Ising network of six spins with a staggered mode

With Pauli matrices X, Y, Z, and no cut-off on the quanta, whose energy is the unit,
H = h + a†a + gV(a + a†), g = 0.2,
h = 0.5(X₁ + X₂ + X₃ + X₄ + X₅ + X₆) + Z₁Z₂ + Z₂Z₃ + Z₂Z₄ + Z₂Z₆ + Z₃Z₄ + Z₃Z₅ + Z₄Z₅ + Z₄Z₆ + Z₅Z₆,
V = X₁ − X₂ + X₃ + X₄ − X₅ + X₆.
Enclose the lowest energy E.

Bounds are rounded outwards (lower ones down, upper ones up). Gaps come from the printed numbers.

h has the lowest level −5.918. With |A|² = A†A, dropping |a + gV|² leaves h − 0.04V² ≥ −6.209, where
V² = 6 − 2(X₁X₂ − X₁X₃ − X₁X₄ + X₁X₅ − X₁X₆ + X₂X₃ + X₂X₄ − X₂X₅ + X₂X₆ − X₃X₄ + X₃X₅ − X₃X₆ + X₄X₅ − X₄X₆ + X₅X₆).
The bound ignores the commutators
C = [h, V] = 2i(Y₁Z₂ − Z₁Y₂ − Y₂Z₃ + Z₂Y₃ − Y₂Z₄ + Z₂Y₄ − Y₂Z₆ + Z₂Y₆ + Y₃Z₄ + Z₃Y₄ + Y₃Z₅ − Z₃Y₅ + Y₄Z₅ − Z₄Y₅ + Y₄Z₆ + Z₄Y₆ − Y₅Z₆ + Z₅Y₆),
D = [V, C] = −8(Y₁Y₂ + Z₁Z₂ + Y₂Y₃ + Z₂Z₃ + Y₂Y₄ + Z₂Z₄ + Y₂Y₆ + Z₂Z₆ − Y₃Y₄ + Z₃Z₄ + Y₃Y₅ + Z₃Z₅ + Y₄Y₅ + Z₄Z₅ − Y₄Y₆ + Z₄Z₆ + Y₅Y₆ + Z₅Z₆),
C†C = 72 − 8(X₁X₂ − Y₁Y₃ − Z₁Z₃ − Y₁Y₄ − Z₁Z₄ − Y₁Y₆ − Z₁Z₆ + X₂X₃ + Y₂Y₃ − Z₂Z₃ + X₂X₄ + X₂X₆ + Y₂Y₆ − Z₂Z₆ − X₃X₄ + X₃X₅ + Y₃Y₅ − Z₃Z₅ + X₄X₅ − X₄X₆ + X₅X₆ + Y₅Y₆ − Z₅Z₆) − 16(Y₂Y₄ − Z₂Z₄ − Y₃Y₄ − Z₃Z₄ + Y₄Y₅ − Z₄Z₅ − Y₄Y₆ − Z₄Z₆) + 24(Y₂Y₅ + Z₂Z₅ + Y₃Y₆ + Z₃Z₆) + 8(Y₁Z₂Y₃Z₄ + Y₁Z₂Z₃Y₄ − Z₁Y₂Y₃Z₄ − Z₁Y₂Z₃Y₄ + Y₁Z₂Y₃Z₅ − Y₁Z₂Z₃Y₅ − Z₁Y₂Y₃Z₅ + Z₁Y₂Z₃Y₅ + Y₁Z₂Y₄Z₅ − Y₁Z₂Z₄Y₅ − Z₁Y₂Y₄Z₅ + Z₁Y₂Z₄Y₅ + Y₁Z₂Y₄Z₆ + Y₁Z₂Z₄Y₆ − Z₁Y₂Y₄Z₆ − Z₁Y₂Z₄Y₆ − Y₁Z₂Y₅Z₆ + Y₁Z₂Z₅Y₆ + Z₁Y₂Y₅Z₆ − Z₁Y₂Z₅Y₆ − Y₂Y₃Z₄Z₅ − Y₂Z₃Y₄Z₅ − Z₂Y₃Z₄Y₅ − Z₂Z₃Y₄Y₅ − Y₂Y₃Z₄Z₆ − Y₂Z₃Z₄Y₆ + Z₂Y₃Y₄Z₆ + Z₂Z₃Y₄Y₆ − Y₂Y₃Z₅Z₆ − Y₂Z₃Z₅Y₆ − Z₂Y₃Y₅Z₆ − Z₂Z₃Y₅Y₆ − Y₂Y₄Z₅Z₆ − Y₂Z₄Z₅Y₆ − Z₂Y₄Y₅Z₆ − Z₂Z₄Y₅Y₆ + Y₃Y₄Z₅Z₆ − Y₃Z₄Y₅Z₆ + Z₃Y₄Z₅Y₆ − Z₃Z₄Y₅Y₆) + 16(Y₂Z₃Z₄Y₅ + Z₂Y₃Y₄Z₅ − Y₂Z₃Y₄Z₆ + Z₂Y₃Z₄Y₆ + Y₂Z₃Y₅Z₆ + Z₂Y₃Z₅Y₆ + Y₂Z₄Y₅Z₆ + Z₂Y₄Z₅Y₆ + Y₃Z₄Z₅Y₆ − Z₃Y₄Y₅Z₆).

Eigenstates have ⟨[H, Va]⟩ = ⟨(C − V)a − gV²⟩ = 0. Adding cg times this and its adjoint turns the square into |a + g(1 − c)V − gcC|², and leaves h − g²[(1 + c²)V² − c(1 − c)D + c²C†C]. Its lowest level, a lower bound on E for any c, is at least −6.150 at c = 0.05, −6.120 at 0.1, −6.117 at 0.15, −6.143 at 0.2 and −6.199 at 0.25 (near the best of eleven values tried, 30 ms in all). For c = 0.15 the operator is
h − 0.0409V² + 0.0051D − 0.0009C†C.

The adiabatic bound works with the coordinate q = (a + a†)/2 instead. The zero-point energy of an oscillator of frequency κ gives a†a ≥ (1 − κ²)q² − (1 − κ)/2, and what is left can be minimized at each q. The lowest level of h + 0.4qV is concave in q, so it lies above its chords, and its slope is at most 2.4 in size. At q = −1.4, −1.2, …, 1.4 it is at least −5.734, −5.629, −5.578, −5.582, −5.627, −5.702, −5.801, −5.918, −6.051, −6.199, −6.361, −6.537, −6.727, −6.933, −7.157. With κ = 0.6 the worst piece is −5.833 − 0.88q + 0.64q² − 0.2, at q ≈ 0.688, so E ≥ −6.336. A finer and wider grid gives −6.334 at κ = 0.6, and a coherent state at q = 0.4 gives E ≤ −6.038.

Ritz gives −6.045 with 1 quantum, −6.0695 with 2 and −6.074427 with 4. From below, E ≥ x if every 64×64 pivot Fₙ = h + n − x − (n + 1)g²VFₙ₊₁⁻¹V is positive, where a completed square shows Fₙ ≥ n/2 for large n. With that and Ritz at 18 quanta, E is in [−6.0745271, −6.0745270] (0.1 s). Relative to the shift from h's level (≈ 0.157) the gaps are 86% (square), 27% (commutator) and 165% (adiabatic).

uncertified means | h | V² | D | C†C
lowest level at c = 0 | −5.87 | 8.44 | 37.02 | 94.45
at c = 0.15 | −5.88 | 8.09 | 35.16 | 93.53
Ritz state, with ⟨a†a⟩ ≈ 0.16 | −5.86 | 7.77 | 34.05 | 93.41

As g varies, with the lower bounds on the left:
g | square | commutator (c) | adiabatic (κ) | E | coherent state
0.05 | −5.934 | −5.929 (0.15) | −6.002 (0.92) | [−5.927, −5.926] | −5.923
0.1 | −5.984 | −5.962 (0.15) | −6.096 (0.82) | [−5.953, −5.952] | −5.943
0.15 | −6.072 | −6.022 (0.15) | −6.205 (0.7) | [−6.000, −5.999] | −5.979
0.2 | −6.209 | −6.117 (0.15) | −6.334 (0.6) | [−6.075, −6.074] | −6.038
0.3 | −6.762 | −6.536 (0.1) | −6.716 (0.25) | [−6.403, −6.402] | −6.292
0.4 | −8.225 | −7.944 (0.1) | −8.227 (0.05) | [−7.796, −7.795] | −7.738